Contact forces on a line: energy bounds for AAB, AAC and AABC with masses 1 : 3 : 4

Particles on a continuous line, at zero total momentum, have H = Σpᵢ²/2mᵢ − Σgᵢⱼ δ(xᵢ − xⱼ), with ħ = 1, masses m_A = 1, m_B = 3 and m_C = 4, and couplings g_AA = 3, g_AB = 1, g_AC = 1 and g_BC = 1. Like particles are bosons. Bound the bottom E of the spectrum of AAB, AAC and AABC, and test its stability.

Bounds given as decimals are rounded outwards (lower ones down, upper ones up), and decimal values of ε down. Percentages come from the printed numbers.

Pairs. If the kinetic energy is shared out as Σaᵢⱼpᵢⱼ², with pᵢⱼ conjugate to xᵢ − xⱼ, each attractive pair contributes at least −g²/4a. With μ the reduced mass, the naive a = 1/[2μ(N − 1)], for N particles, drops the pairs' overall motion, and Hall and Post's a = (mᵢ + mⱼ)/(2μΣm) does not. Their optimized version also mixes spectators' momenta into each pᵢⱼ (particles are numbered alphabetically). Percentages are gaps to the best upper bound, relative to its size.
For AAB, the attractive pairs AA and AB get a = (1/2, 1/3) and E ≥ −9/2 + 2 × (−3/4) = −6 (62%), or a = (2/5, 8/15) and E ≥ −45/8 + 2 × (−15/32) = −105/16 (78%). With p₁₂ = (p₁ − p₂)/2 and p₁₃ = (p₁ − p₃)/2 + (1/10)p₂, the shares can be a = (0.8958, 0.3255), rounded down, and E ≥ −4.048 (9.6%).
For AAC, the attractive pairs AA and AC get a = (1/2, 5/16) and E ≥ −9/2 + 2 × (−4/5) = −61/10 (61%), or a = (1/3, 25/48) and E ≥ −27/4 + 2 × (−12/25) ≥ −7.710 (103%). With p₁₂ = (p₁ − p₂)/2 and p₁₃ = (p₁ − p₃)/2 + (1/18)p₂, the shares can be a = (0.8775, 0.3099), rounded down, and E ≥ −4.178 (10%).
For AABC, the attractive pairs AA, AB, AC and BC get a = (1/3, 2/9, 5/24, 7/72) and E ≥ −27/4 + 2 × (−9/8) + 2 × (−6/5) − 18/7 = −489/35 (94%), or a = (2/9, 8/27, 25/72, 49/216) and E ≥ −81/8 + 2 × (−27/32) + 2 × (−18/25) − 54/49 ≥ −14.355 (99%). With p₁₂ = (p₁ − p₂)/2, p₁₃ = (p₁ − p₃)/2 − (5/32)p₄, p₁₄ = (p₁ − p₄)/2 − (1/30)p₂ − (1/5)p₃ and p₃₄ = (p₃ − p₄)/2 − (1/20)(p₁ + p₂), the shares can be a = (0.74450, 0.23885, 0.23917, 0.19216), rounded down, and E ≥ −8.508 (18%).

Orderings. Cut space into the orderings of the particles, and split each contact's g into shares y and y′ for the two orderings that meet there. In one ordering, give the particles numbers u that step up by y from left to right. Completing the squares |∂ᵢΨ + 2mᵢuᵢΨ|², with Σmu shifted to 0, absorbs those shares and leaves the energy ε = −2[Σmu² − (Σmu)²/Σm], so E ≥ min ε. One choice is y = g/2. Another is Barta's, 2mᵢuᵢ = −∂ᵢ ln ψ for ψ = exp(−Σκᵢⱼ|xᵢ − xⱼ|) with κ = μg, and then ε is ψ's local energy. Mirror images are counted together.
For AAB, κ = 3/2 (AA) and 3/4 (AB).
ordering | ε for y = g/2 | 2mu from ψ | its ε
AAB | −6 | −9/4, 3/4, 3/2 | −51/16
ABA | −1 | −9/4, 0, 9/4 | −81/16
Halving is limited by AAB, where u = (0, 3/2, 2) and E ≥ −2[57/4 − (15/2)²/5] = −6 (62%). Barta's choice is limited by ABA, and gives E ≥ −81/16 (37%).
For AAC, κ = 3/2 (AA) and 4/5 (AC).
ordering | ε for y = g/2 | 2mu from ψ | its ε
AAC | −77/12 | −23/10, 7/10, 8/5 | −3.210
ACA | −1 | −23/10, 0, 23/10 | −5.290
Halving is limited by AAC, where u = (0, 3/2, 2) and E ≥ −2[73/4 − (19/2)²/6] = −77/12 (69%). Barta's choice is limited by ACA, and gives E ≥ −5.290 (40%).
For AABC, κ = 3/2 (AA), 3/4 (AB), 4/5 (AC) and 12/7 (BC).
ordering | ε for y = g/2 | 2mu from ψ | its ε
AABC | −94/9 | −61/20, −1/20, −3/14, 116/35 | −6.034
AACB | −88/9 | −61/20, −1/20, −4/35, 45/14 | −6.377
ABAC | −49/9 | −61/20, −12/7, 29/20, 116/35 | −7.566
ABCA | −28/9 | −61/20, −12/7, 12/7, 61/20 | −10.160
ACAB | −5 | −61/20, −12/7, 31/20, 45/14 | −7.942
BAAC | −214/9 | −45/14, −31/20, 29/20, 116/35 | −5.348
Halving is limited by BAAC, where u = (0, 1/2, 2, 5/2) and E ≥ −2[117/4 − (25/2)²/9] = −214/9 (230%). Barta's choice is limited by ABCA, and gives E ≥ −10.160 (41%).

Best shares. Maximizing min ε, with y + y′ ≥ g at each contact, is a convex problem, whose solution is rounded here. The last column compares its multipliers with the orderings' probabilities in the best one-term trial state, each rounded so that they add up to 1. For AAB:
ordering | y | ε | probability
AAB | 1.5, 0.035 | −3.729 | 0.672 / 0.721
ABA | 0.965, 0.965 | −3.725 | 0.328 / 0.279
So E ≥ −3.729, and with six decimals in y, E ≥ −3.728 (0.92%, 0.05 s).
For AAC:
ordering | y | ε | probability
AAC | 1.5, 0.02 | −3.832 | 0.656 / 0.708
ACA | 0.98, 0.98 | −3.842 | 0.344 / 0.292
So E ≥ −3.842, and with six decimals in y, E ≥ −3.835 (1.1%, 0.01 s).
For AABC:
ordering | y | ε | probability
AABC | 1.5, 0.156, 0.466 | −7.270 | 0.187 / 0.204
AACB | 1.5, 0.162, 0.534 | −7.277 | 0.205 / 0.215
ABAC | 1.131, 0.844, −0.036 | −7.279 | 0.140 / 0.140
ABCA | 0.996, 0.5, 1.036 | −7.269 | 0.214 / 0.173
ACAB | 1.161, 0.838, 0.004 | −7.276 | 0.153 / 0.148
BAAC | −0.131, 1.5, −0.161 | −7.270 | 0.101 / 0.120
So E ≥ −7.279, and with six decimals in y, E ≥ −7.274 (0.83%, 0.03 s).

Upper bounds. The state exp(−Σ c × gap between neighbours) is continuous if each rate c depends only on the two groups that the gap separates, and an ordering then has weight Π1/c, as does its mirror image.
For AAB, ψ has c = 9/4 (A|AB) and 3/2 (B|AA), and the weighted mean of its ε gives E ≤ −117/32. Rates (2.2, 1.7) give −3.681, and a sum of six such terms gives −3.694 (0.2 s).
For AAC, ψ has c = 23/10 (A|AC) and 8/5 (C|AA), and the weighted mean of its unrounded ε gives E ≤ −3.746. Rates (2.3, 1.9) give −3.778, and a sum of six such terms gives −3.792 (0.1 s).
For AABC, ψ has c = 61/20 (A|ABC), 45/14 (B|AAC), 116/35 (C|AAB), 31/10 (AA|BC) and 667/140 (AB|AC), and the weighted mean of its unrounded ε gives E ≤ −7.129. Rates (3, 3.5, 3.7, 3.3, 4.8) give −7.178, and a sum of six such terms gives −7.214 (1.7 s).

Result. The same method bounds the fragments, whose energies are the break-up thresholds. For AAB, −3.728 ≤ E ≤ −3.694. The thresholds obey E(AA) ≥ −9/4 and E(AB) ≥ −3/8, so AAB is stable by at least 1.4. For AAC, −3.835 ≤ E ≤ −3.792. The thresholds obey E(AA) ≥ −9/4 and E(AC) ≥ −2/5, so AAC is stable by at least 1.5. For AABC, −7.274 ≤ E ≤ −7.214. The thresholds obey E(AAC) ≥ −3.835, E(AAB) ≥ −3.728, E(BC) + E(AA) ≥ −3.108 and E(ABC) ≥ −2.137, and the rest are no lower than the last, so AABC is stable by at least 3.3.